Closing an energy window from both sides: 9 electrons in 8 orbitals of the radical anion of azomethane with its C4–H10 bond stretched to 2.40 Å

C₂H₆N₂⁻, the radical anion of azomethane (SMILES C/N=N/C, with its heavy atoms numbered from the left), with its C4–H10 bond stretched from 1.11 to 2.40 Å. Bond lengths in Å: C1–N2, N3–C4 1.42; N2–N3 1.38; C4–H8 1.11. We keep 9 electrons in 8 localized ROHF/6-31G* orbitals of the doublet, and freeze the other 24. Filled in the mean field: 1 = σ(C1–N2), 2 = σ(C4–H8), 3 = σ(C4–H10), 4 = π(N2–N3–C4). Half filled: 5 = p(N2). Empty: 6 = σ*(C4–H8), 7 = σ*(N3–C4–H10), 8 = σ*(C1–N2).

H = Σ h_pq E_pq + ½ Σ (pq|rs)(E_pq E_rs − δ_qr E_ps), where E_pq = a_p†a_q + b_p†b_q, and a and b annihilate up and down electrons. Our bounds are for this finite model, defined by these rounded integrals, with h_pq = h_qp, (pq|rs) = (qp|rs) = (rs|pq) and all others zero. Repulsion integrals under 15 were replaced by their mean field. All energies are in millihartree.
h11 = −3199, h22 = −2882, h33 = −1946, h44 = −2755, h55 = −2524, h66 = −2006, h77 = −2255, h88 = −2089, h12 = 3, h13 = 3, h14 = 7, h15 = 1, h18 = 345, h23 = −2, h24 = −50, h25 = 4, h26 = −178, h27 = −14, h34 = 38, h35 = −234, h36 = −47, h37 = −245, h45 = −115, h47 = 55, h56 = 1, h57 = 88, h67 = −78, h68 = −2, h78 = −12
(11|11) = 777, (11|22) = 173, (11|33) = 153, (11|44) = 323, (11|55) = 460, (11|66) = 172, (11|77) = 218, (11|88) = 687, (22|22) = 693, (22|33) = 254, (22|44) = 295, (22|55) = 232, (22|66) = 632, (22|77) = 394, (22|88) = 175, (33|33) = 437, (33|44) = 209, (33|55) = 209, (33|66) = 251, (33|77) = 315, (33|88) = 153, (44|44) = 494, (44|55) = 370, (44|66) = 295, (44|77) = 385, (44|88) = 313, (55|55) = 460, (55|66) = 231, (55|77) = 286, (55|88) = 443, (66|66) = 626, (66|77) = 391, (66|88) = 173, (77|77) = 448, (77|88) = 215, (88|88) = 665
(15|15) = 35, (18|18) = 169, (26|26) = 157, (27|27) = 26, (35|35) = 31, (37|37) = 83, (45|45) = 84, (47|47) = 86, (57|57) = 52, (58|58) = 21, (67|67) = 21
(11|18) = −51, (11|34) = 30, (11|35) = 55, (11|45) = 113, (11|57) = −85, (22|18) = −24, (22|23) = −15, (22|27) = −16, (22|34) = −40, (22|35) = 33, (22|36) = 31, (22|37) = 92, (22|45) = −48, (22|47) = −55, (22|57) = 49, (33|18) = −18, (33|26) = 35, (33|27) = 15, (33|35) = −51, (33|37) = −60, (33|45) = −22, (33|47) = −34, (33|57) = 57, (33|67) = 16, (44|18) = −56, (44|26) = 42, (44|35) = 38, (44|37) = 59, (44|45) = −38, (44|47) = 90, (44|57) = −58, (44|67) = −20, (55|18) = −107, (55|26) = 24, (55|34) = 21, (55|35) = 49, (55|37) = 17, (55|45) = 83, (55|57) = −70, (66|18) = −23, (66|34) = −38, (66|35) = 32, (66|36) = 30, (66|37) = 90, (66|45) = −49, (66|47) = −51, (66|57) = 47, (77|18) = −32, (77|26) = 87, (77|34) = −25, (77|35) = 18, (77|37) = 64, (77|45) = −64, (77|57) = 27, (88|18) = −39, (88|34) = 27, (88|35) = 53, (88|45) = 107, (88|57) = −81
(14|15) = 16, (15|58) = −23, (18|35) = −16, (18|45) = −39, (18|57) = 25, (23|26) = 15, (26|37) = 31, (26|45) = −17, (26|47) = −20, (26|57) = 20, (27|67) = 20, (34|37) = −19, (34|45) = 16, (34|47) = 20, (34|57) = −20, (35|37) = 41, (35|57) = −16, (37|45) = −22, (45|47) = −27, (45|57) = −27, (47|57) = −44

We want a narrow window on the energy E of the lowest doublet. Is the lower bound or the trial state more at fault? The variational 2-RDM (two-electron reduced density matrix) lower bound, or bootstrap, is a semidefinite program. Its unknowns are the one- and two-body moments (expectation values), and it minimizes ⟨H⟩ under conditions that the true state meets. The moments that it finds, the minimizer, need not be those of any state. They can be taken real, and averaged over spin rotations. For an open shell, averaging over rotations makes the program smaller but the bound weaker. We start with the sum rules ⟨N⟩ = 9, ⟨E_pq N⟩ = 9⟨E_pq⟩ and ⟨S²⟩ = ¾, and with ⟨O†O⟩ ≥ 0 for every O that removes two electrons (the P condition), adds two (Q) or moves one (G). At each step we try further conditions, going on to larger ones, up to a limit, if none gains much. We shortlist them by their results, and from that list keep the cheapest that gains at least two thirds as much as the best. We then try some larger trial states, and take the smallest that would gain more than that condition did. As if full CI were out of reach, we allow at most 1999 coefficients.

For orbital 1, say, α1 = a1†a1, β1 = b1†b1, α1′ = 1 − α1, n1 = E11, m1 = 2 − n1, and s1 projects on single occupation. A configuration lists the number of electrons in each orbital. The upper bound comes from a cheap configuration-interaction (CI) trial state, here CI in the configurations 22221000, 20221200, 02221002, 22021020, 22201020, 21121110 and 22022010, at −13715.412. Its main configurations, with their weights rounded down, are 22221000 96.3%, 22021020 0.99%, 20221200 0.78%, 22201020 0.64%, 02221002 0.62%, 22022010 0.49%. We start from the minimizer's likeliest configuration, and add others, now and later, in order of their gains in perturbation theory. Numbers are computed in floating point unless they are called proved. Proved bounds are rounded outwards. Unproved energies and gains can be off by 1 in their last digit, as we round them so that they add up. Working uses the printed numbers, an expectation value given without working uses the unrounded moments, and a 0 may be a small number rounded.

Step 1. P, Q and G give −13749.156, which leaves a gap of 33.744. We show a few of the moments, rounded, in units of 10⁻⁴. We mostly pick ones that differ a lot from the trial state's, or that a test below depends on.
moment | meaning | trial state | minimizer
n7 | electrons in σ*(N3–C4–H10) | 391 | 1183
s5 | p(N2) singly occupied | 9951 | 9332
m1n8 | holes in σ(C1–N2) times electrons in σ*(C1–N2) | 249 | 359
m4n8 | holes in π(N2–N3–C4) times electrons in σ*(C1–N2) | 0 | 162
n7n8 | electrons in σ*(N3–C4–H10) times electrons in σ*(C1–N2) | 0 | 311
E73 | an electron from σ(C4–H10) to σ*(N3–C4–H10) | 0 | 722
E74 | an electron from π(N2–N3–C4) to σ*(N3–C4–H10) | 0 | −186
Against the trial state, the minimizer changes the terms of H that move no electrons by +61.13. Among the others, it saves most on moving an electron from σ(C4–H10) to σ*(N3–C4–H10) (−11.20), then an electron from π(N2–N3–C4) to σ*(N3–C4–H10) (−9.45), then an electron from p(N2) to σ*(N3–C4–H10) (−8.97).

Erdahl's T1 condition is ⟨O†O + OO†⟩ ≥ 0 for any sum O of products of three annihilators. The three-body terms cancel. T2 is like T1, but for products of a creator followed by two annihilators. The negative eigenvalues of the whole T1 matrix, over spin orbitals, add up to −3573 in those units, with most weight on products of the orbitals 357 (5%), 457 (5%), 347 (5%) and 377 (5%). Those of T2 add up to −16804, led by 7†37 (3%), 7†57 (3%), 7†47 (3%) and 3†47 (2%).

To find the numbered tests, we scan thousands of simple inequalities at the minimizer, and pick a few that it breaks, favouring short ones with a large estimated gain.

(1) X = α1′ + α7 − α8 takes integer values, so X(X − 1) ≥ 0.
⟨½X(X − 1)⟩ = ⟨α8 + α1′α7 − α1′α8 − α7α8⟩ = 104 + 35 − 93 − 75 = −29, which is impossible. The trial state gives 0.

(2) This tests the amplitude for moving an electron from σ(C1–N2) to σ*(C1–N2) with the T1 operators u = a1b4a8, v = a1b5a8 and w = a5a8b8, writing (u,v) for ⟨u†v + vu†⟩.
(u,u) = ⟨α1β4α8 + α1′β4′α8′⟩ = ⟨α8 + α1′β4′ − α1′α8 − β4′α8⟩ = 104 + 12 − 93 − 41 = −18, which is already impossible
(v,v) = ⟨α1β5α8 + α1′β5′α8′⟩ = ⟨α1′ − α1′β5 − α1′α8 + β5α8⟩ = 93 − 50 − 93 + 60 = 10
(w,w) = ⟨α5α8β8 + α5′α8′β8′⟩ = ⟨1 − α5 − α8 − β8 + α5α8 + α5β8 + α8β8⟩ = 10000 − 5222 − 104 − 104 + 52 + 60 + 98 = 4780
(u,v) = ⟨−b5†b4α1′ + b5†b4α8⟩ = −(−6) + (−25) = −19
(u,w) = ⟨−a5†b8†b4a1⟩ = 9
(v,w) = ⟨−a5†b8†b5a1⟩ = −293
For O = 15u + 12v + w, (O,O) = 225(−18) + 144(10) + 4780 + 360(−19) + 30(9) + 24(−293) = −11432, which is impossible. The trial state gives 4975. Mixing in 11432/16407 ≈ 70% of the trial state would repair it, so alone it can close at most that much of the gap.

Braces limit O to some orbitals. Three sets in braces give the orbitals for each of O's three factors. Doublet or quartet limits O to that spin. We can ask that a few orbitals have a positive reduced density matrix, with only the electron numbers and spins that the other orbitals can complete. Its higher moments are new unknowns, shared with any other condition on those orbitals.
A condition's cost is its number of Lagrange multipliers: one for an equation or inequality, and r(r + 1)/2 for each spin block with r rows, which makes 6304 for P, Q and G. Its least eigenvalue is that of its matrix at the current minimizer, in the moments' units, with a row for each distinct product of operators. Its gain is the rise in the bound when we add it and solve again. A density matrix has a row for each allowed state. Higher moments are chosen to make the least eigenvalue as large as possible, even where kept conditions share them.
To search for good orbitals for a type of condition, we estimate the gains of many choices, solve with up to three of the most promising, and list the best. Other candidates may just take the orbitals of a numbered test. In all we solve with 10 conditions, and list 7.
condition | cost | least eigenvalue | gain
(2) alone | 1 | – | 0.584
(2) with any coefficients | 6 | −32 | 0.645
density matrix of {1,7,8} | 105 | −2.9 | 0.319
density matrices of {1,5,8}, {3,4,5}, {3,5,7} and {4,5,7} | 420 | −16 | 5.345
T2 on {4,5,7} | 423 | −168 | 1.108
T1 on {3,4,5,6,7} | 875 | −158 | 3.543
quartet T2 on {2,3,4,5,7}†{3,5,6,7}{4,5,6,7} | 1275 | −125 | 2.488
We keep the density matrices of {1,5,8}, {3,4,5}, {3,5,7} and {4,5,7}, and the gap falls to 28.399.

We can also lower the upper bound. The trial state has 11 coefficients, one for each spin-adapted configuration, and we try some with more.
trial state | coefficients | fall in energy
the same CI with 22210020 and 22211010 added | 14 | 5.329
the same CI with 22210020, 22211010, 12212001 and 22121010 added | 18 | 8.129
the same CI with 22210020, 22211010, 12212001, 22121010, 22112010, 22202010, 12221001 and 21211110 added | 28 | 11.877
multireference CISD (up to two electrons moved from 22221000 or 22021020) | 470 | 17.845
We move to the same CI with 22210020, 22211010, 12212001 and 22121010 added, at −13723.541, and the gap falls to 20.270.

Step 2.
moment | meaning | trial state | minimizer
m3 | holes in σ(C4–H10) | 367 | 983
s5 | p(N2) singly occupied | 9913 | 9385
m4n8 | holes in π(N2–N3–C4) times electrons in σ*(C1–N2) | 10 | 204
n7n8 | electrons in σ*(N3–C4–H10) times electrons in σ*(C1–N2) | 0 | 295
E75 | an electron from p(N2) to σ*(N3–C4–H10) | 104 | 1211

The negative eigenvalues of T1 add up to −2871, led by 148 (7%), 246 (5%), 267 (4%) and 158 (4%). Those of T2 add up to −12893, led by 7†48 (2%), 7†26 (2%), 7†18 (2%) and 2†16 (2%).

(3) X = α1′ + β1′ + α7 − α8 − β8 takes integer values, so X(X − 1) ≥ 0.
⟨½X(X − 1)⟩ = ⟨α8 + β8 + α1′β1′ + α1′α7 + β1′α7 − α1′α8 − β1′α8 − α1′β8 − β1′β8 − α7α8 − α7β8 + α8β8⟩ = 101 + 101 + 67 + 32 + 38 − 83 − 71 − 71 − 83 − 73 − 74 + 81 = −35, which is impossible. The trial state gives 0.

(4) This tests the amplitude for moving an electron from π(N2–N3–C4) to p(N2) with the T1 operators u = a1b4a8, v = a1b5a8 and w = b1a5a8.
(u,u) = ⟨α1β4α8 + α1′β4′α8′⟩ = ⟨α8 + α1′β4′ − α1′α8 − β4′α8⟩ = 101 + 32 − 83 − 60 = −10, which is already impossible
(v,v) = ⟨α1β5α8 + α1′β5′α8′⟩ = ⟨α1′ − α1′β5 − α1′α8 + β5α8⟩ = 87 − 49 − 83 + 53 = 8
(w,w) = ⟨β1α5α8 + β1′α5′α8′⟩ = ⟨β1′ − β1′α5 − β1′α8 + α5α8⟩ = 87 − 49 − 71 + 50 = 17
(u,v) = ⟨−b5†b4α1′ + b5†b4α8⟩ = −9 + (−17) = −26
(u,w) = ⟨−a5†b1†b4a1⟩ = 21
(v,w) = ⟨−a1†b5†b1a5⟩ = −5
For O = 2u + v − w, (O,O) = 4(−10) + 8 + 17 + 4(−26) − 4(21) − 2(−5) = −193, which is impossible. The trial state gives 5.

We solve with 20 conditions, and list 9. From a long list like this one we also drop some at random, but never the best of all.
condition | cost | least eigenvalue | gain
(3) alone | 1 | – | 0.164
(4) with any coefficients | 6 | −34 | 0.196
T1 on {1}{8}{2,3,4,5} | 46 | −47 | 0.735
density matrix of {1,7,8} | 105 | −2.2 | 0.497
T1 on {3,4,5,6,7} | 875 | −63 | 0.879
density matrix of {3,4,5,7} | 944 | −1.6 | 1.660
density matrix of {1,4,5,8} | 944 | −1.1 | 1.387
T1 on {2,3,4,5,6,7} | 2695 | −90 | 3.473
quartet T2 on {2,3,4,5,6,7}†{1,3,4,6,7}{2,3,4,6,7} | 4095 | −40 | 1.200
We keep T1 on {2,3,4,5,6,7}, and the gap falls to 16.797.

trial state | coefficients | fall in energy
the same CI with 22202010, 22112010, 12221001 and 21211110 added | 28 | 3.748
the same CI with 22202010, 22112010, 12221001, 21211110, 22122000, 12220011, 20221020 and 21220110 added | 34 | 5.715
multireference CISD (up to two electrons moved from 22221000, 22021020 or 22201020) | 618 | 10.172
CISDT (up to three electrons moved from 22221000) | 984 | 10.471
We move to the same CI with 22202010, 22112010, 12221001 and 21211110 added, at −13727.289, and the gap falls to 13.049.

Step 3.
moment | meaning | trial state | minimizer
m3 | holes in σ(C4–H10) | 377 | 936
s5 | p(N2) singly occupied | 9885 | 9458
m4n8 | holes in π(N2–N3–C4) times electrons in σ*(C1–N2) | 10 | 135
E75 | an electron from p(N2) to σ*(N3–C4–H10) | 66 | 1184
E54n8 | an electron from π(N2–N3–C4) to p(N2), times electrons in σ*(C1–N2) | 0 | −69
Against the trial state, the minimizer changes the terms of H that move no electrons by +35.89. Among the others, it saves most on moving an electron from p(N2) to σ*(N3–C4–H10) (−7.57), then an electron from σ(C4–H10) to σ*(N3–C4–H10) (−7.21), then an electron from π(N2–N3–C4) to p(N2) (−4.59).

The negative eigenvalues of T1 add up to −2037, led by 158 (6%), 148 (6%), 167 (5%) and 248 (5%). Those of T2 add up to −9967, led by 2†16 (3%), 6†28 (2%), 7†48 (2%) and 7†28 (2%).

(5) This tests the amplitude for moving an electron from π(N2–N3–C4) to p(N2) with the T1 operators u = a1b4a8 and v = a1b5a8.
(u,u) = ⟨α1β4α8 + α1′β4′α8′⟩ = ⟨α8 + α1′β4′ − α1′α8 − β4′α8⟩ = 94 + 31 − 83 − 39 = 3
(v,v) = ⟨α1β5α8 + α1′β5′α8′⟩ = ⟨α1′ − α1′β5 − α1′α8 + β5α8⟩ = 87 − 49 − 83 + 53 = 8
(u,v) = ⟨−b5†b4α1′ + b5†b4α8⟩ = −6 + (−19) = −25
For O = u + v, (O,O) = 3 + 8 + 2(−25) = −39, which is impossible. The trial state gives 9.5.

T2′ extends T2 by letting each of its two squares add its own single annihilators, on any of the same orbitals, to O.
We solve with 16 conditions, and list 9.
condition | cost | least eigenvalue | gain
(5) with any coefficients | 3 | −19 | 0.125
T1 on {1}{8}{4,5} | 13 | −31 | 0.304
density matrix of {3,4,5,7} | 944 | −0.62 | 1.033
density matrices of {1,4,5,8} and {3,4,5,7} | 1888 | −0.82 | 1.740
T1 on {1,3,4,5,6,7,8} | 6958 | −54 | 1.003
quartet T2 on {1,2,4,6,7,8}†{1,3,4,5,6,7,8}{2,3,4,5,6,7,8} | 14196 | −39 | 0.384
all of T1 | 15792 | −57 | 1.079
T2′ on {2,3,4,5,6,7} | 30201 | −88 | 2.943
T2′ on {1,2,4,5,6,7,8}†{1,4,5,7}{1,2,4,5,7,8} | 33292 | −109 | 1.161
We keep T2′ on {2,3,4,5,6,7}, and the gap falls to 10.106.

trial state | coefficients | fall in energy
the same CI with 22122000 and 12220011 added | 31 | 1.231
CI with at most one singly occupied orbital | 280 | −7.001
multireference CISD (up to two electrons moved from 22221000 or 22021020) | 470 | 5.968
CI with at most three singly occupied orbitals | 1400 | 5.501
We move to multireference CISD (up to two electrons moved from 22221000 or 22021020), at −13733.257, and the gap falls to 4.138.

Step 4.
moment | meaning | trial state | minimizer
m1n7 | holes in σ(C1–N2) times electrons in σ*(N3–C4–H10) | 9 | 284
m4n8 | holes in π(N2–N3–C4) times electrons in σ*(C1–N2) | 11 | 130
n7n8 | electrons in σ*(N3–C4–H10) times electrons in σ*(C1–N2) | 9 | 283
E75 | an electron from p(N2) to σ*(N3–C4–H10) | 812 | 1111
E51E14 | electrons from σ(C1–N2) to p(N2) and from π(N2–N3–C4) to σ(C1–N2) | 10 | −86

The negative eigenvalues of T1 add up to −2028, led by 167 (17%), 238 (9%), 248 (6%) and 158 (5%). Those of T2 add up to −9418, led by 7†28 (4%), 2†17 (4%), 8†67 (4%) and 6†28 (4%).

(6) This tests the amplitude for moving an electron from π(N2–N3–C4) to p(N2) with the T1 operators u = a1a4a8 and v = a1a5a8.
(u,u) = ⟨α1α4α8 + α1′α4′α8′⟩ = ⟨α8 + α1′α4′ − α1′α8 − α4′α8⟩ = 90 + 23 − 84 − 27 = 2
(v,v) = ⟨α1α5α8 + α1′α5′α8′⟩ = ⟨α1′ − α1′α5 − α1′α8 + α5α8⟩ = 88 − 55 − 84 + 51 = 0
(u,v) = ⟨−a5†a4α1′ + a5†a4α8⟩ = −(−18) + (−6) = 12
For O = u − v, (O,O) = 2 + 0 − 2(12) = −22, which is impossible. The trial state gives 3.3.

condition | cost | least eigenvalue | gain
T1 on {1}{8}{4,5} | 13 | −21 | 0.067
T1 on {1,4,5,8} | 220 | −25 | 0.177
density matrices of {1,4,5,8} and {3,4,5,7} | 1888 | −0.89 | 0.390
all of T1 | 15792 | −65 | 0.355
quartet T2 | 25200 | −59 | 0.239
T2 on {1,4,5,6,7,8} | 27531 | −86 | 0.346
We keep the density matrices of {1,4,5,8} and {3,4,5,7}, and the gap falls to 3.748.

trial state | coefficients | fall in energy
the same CI with 00221202, 20201220 and 02121012 added | 474 | 0.540
the same CI with 00221202, 20201220, 02121012, 02201022, 20121210, 20122200, 02211012 and 20022210 added | 481 | 1.266
multireference CISD (up to two electrons moved from 22221000, 22021020 or 22122000) | 563 | 0.330
CISDT (up to three electrons moved from 22221000) | 984 | 0.755
We move to the same CI with 00221202, 20201220 and 02121012 added, at −13733.797, and the gap falls to 3.208.

We stop here, as the conditions' gains have become small next to their total so far.

These four additions cost 35204. Leaving out each addition in turn would lose 0.000, 0.005, 1.593 and 0.390. So the density matrices of {1,5,8}, {3,4,5}, {3,5,7} and {4,5,7} could now be dropped. For comparison, with the last trial state, P, Q and G would leave 6.541 with all of T1 at a cost of 15792, or 2.803 with all of T2′ at a cost of 164856.

For the member of the multiplet with Sz = S, which S₊ annihilates, instead of the average over rotations, P, Q and G alone would cost 18200 and leave an energy gap of 7.981.

For the conditions that we kept, the Lagrange multipliers write H as a constant plus terms with nonnegative expectation values (a sum-of-squares certificate, too long to print). Rounding them and the trial state, checking in exact arithmetic and rounding the result outwards proves −13737.006 ≤ E ≤ −13733.797.
Evaluating the certificate in the trial state shows where the remaining gap is, rounded so as to add up: 0.017 in P, 0.127 in Q, 1.041 in G, 0.015 in the density matrices of {1,5,8}, {3,4,5}, {3,5,7} and {4,5,7}, 0.047 in T1 on {2,3,4,5,6,7}, 1.467 in T2′ on {2,3,4,5,6,7} and 0.494 in the density matrices of {1,4,5,8} and {3,4,5,7}. Full CI, which is affordable here, gives −13735.805, so 2.008 of the gap is the trial state's own error.